Entropy of a four-state model with exclusions on the square lattice

Each site of the infinite square lattice is in one of the states a, b, c, d. Nearest neighbours may not form the pair dd, in either order. All allowed configurations have weight 1. Bound κ = lim Z^(1/N), where Z sums these weights on a rectangle of N sites with free boundaries. The entropy per site is ln κ.

Bounds are rounded outwards (lower ones down, upper ones up), and the gaps between them come from the printed numbers.

Let λₙ and μₙ be the growth factors of Z per row on an open strip and on a cylinder, with rows of n sites. Building Z column by column instead uses a matrix S that is symmetric, because the weights are mirror symmetric. Rayleigh's principle for S, with half of a strip as trial vector, gives κ^(n−m) ≥ λₙ/λₘ for odd m < n, and tr Sⁿ gives κⁿ ≤ μₙ for even n (Calkin–Wilf).

Each growth factor is the top eigenvalue of a transfer matrix T. Rows equivalent under spatial symmetry, exchanging b with c or exchanging a with b form one class, as do those joined by a slash, which continue alike. Entry (i, j) sums the weights of all rows of class j that can follow one of class i. Rows that are forbidden, or that nothing can follow, are left out.

Strip of 1, on a, d: T = [3 1; 3 0], so λ₁ = (3 + √21)/2 ≈ 3.7913.
Strip of 2, on aa, ab, ad: T = [3 6 6; 3 6 6; 3 6 3] has the characteristic factor x² − 12x − 27, so λ₂ = 6 + 3√7 ≈ 13.937. Closing it changes nothing, so μ₂ = λ₂.
Strip of 3, on aaa/aab/aba/abc, aad/abd, ada/adb, dad: T = [27 18 9 3; 27 9 9 0; 27 18 0 3; 27 0 9 0] maps (28, 23, 24, 19) to (1443, 1179, 1227, 972), so 1227/24 ≤ λ₃ ≤ 1443/28. Numerically, λ₃ ≈ 51.397.
Cylinder of 3, on aaa/aab/abc, aad/abd: T = [27 27; 27 18], so μ₃ = (45 + 9√37)/2 ≈ 49.872.
Strip of 4, on aaaa/aaab/aaba/aabb/aabc/abab/abac/abba/abbc/abca, aaad/aabd/abad/abbd/abcd, aada/aadb/abda/abdb/abdc, adad/adbd, daad/dabd: T = [81 54 54 18 9; 81 27 54 9 0; 81 54 27 9 9; 81 27 27 9 0; 81 0 54 0 0] maps (33, 27, 28, 23, 22) to (6255, 5121, 5292, 4365, 4185), so 5292/28 ≤ λ₄ ≤ 4185/22. Numerically, λ₄ ≈ 189.47.
Cylinder of 4, on aaaa/aaab/aabb/aabc/abab/abac, aaad/aabd/abad/abcd, adad/adbd: T = [81 108 18; 81 81 9; 81 54 9] maps (57, 48, 41) to (10539, 8874, 7578), so 7578/41 ≤ μ₄ ≤ 10539/57. Numerically, μ₄ ≈ 184.88.

Each eigenvalue lies between a Rayleigh quotient and the largest ratio (Tv)ᵢ/vᵢ of a positive vector (Collatz–Wielandt), and what follows uses those enclosures unrounded, or the exact values. The table takes the best m, and gives the least gap so far in ln κ over the entropy, Δ ≈ 1.30 per site. The time at n = 5 includes finding μ₅.
n | m | κ ≥ | κ ≤ | gap/Δ | time
2 | 1 | 3.6761 | 3.7333 | 1.2% | <0.01 s
3 | 1 | 3.6819 | – | 1.1% | <0.01 s
4 | 3 | 3.68651 | 3.68743 | 0.019% | 0.02 s
5 | 3 | 3.68657 | – | 0.018% | 0.03 s
6 | 5 | 3.686625 | 3.686648 | 0.00048% | 0.1 s
7 | 5 | 3.686626 | – | 0.00046% | 0.1 s
8 | 7 | 3.68662668 | 3.68662738 | 1.5×10⁻⁵% | 2 s
9 | 7 | 3.68662668 | – | 1.5×10⁻⁵% | 2 s

Parity matters here: λ₃/λ₂ = 3.6877 exceeds κ and μ₃^(1/3) = 3.6809 is below κ. The trial vector may also weight the states a, b, c, d along each side of the strip: (6, 6, 6, 5) lifts √(λ₃/λ₁) from 3.681919 to 3.686596, and (3, 2, 2, 2) lifts √(λ₅/λ₃) from 3.6865755 to 3.6866263.

Altogether 3.68662668 ≤ κ ≤ 3.68662738, so 1.30471186 ≤ ln κ ≤ 1.30471206. With activities exp(∓0.001) for state d, μ₈ gives κ ≤ 3.68610384 and κ ≤ 3.68715125. By convexity, with κ ≥ 3.68662668, its share ρ of the sites obeys 0.14183 ≤ ρ ≤ 0.14228.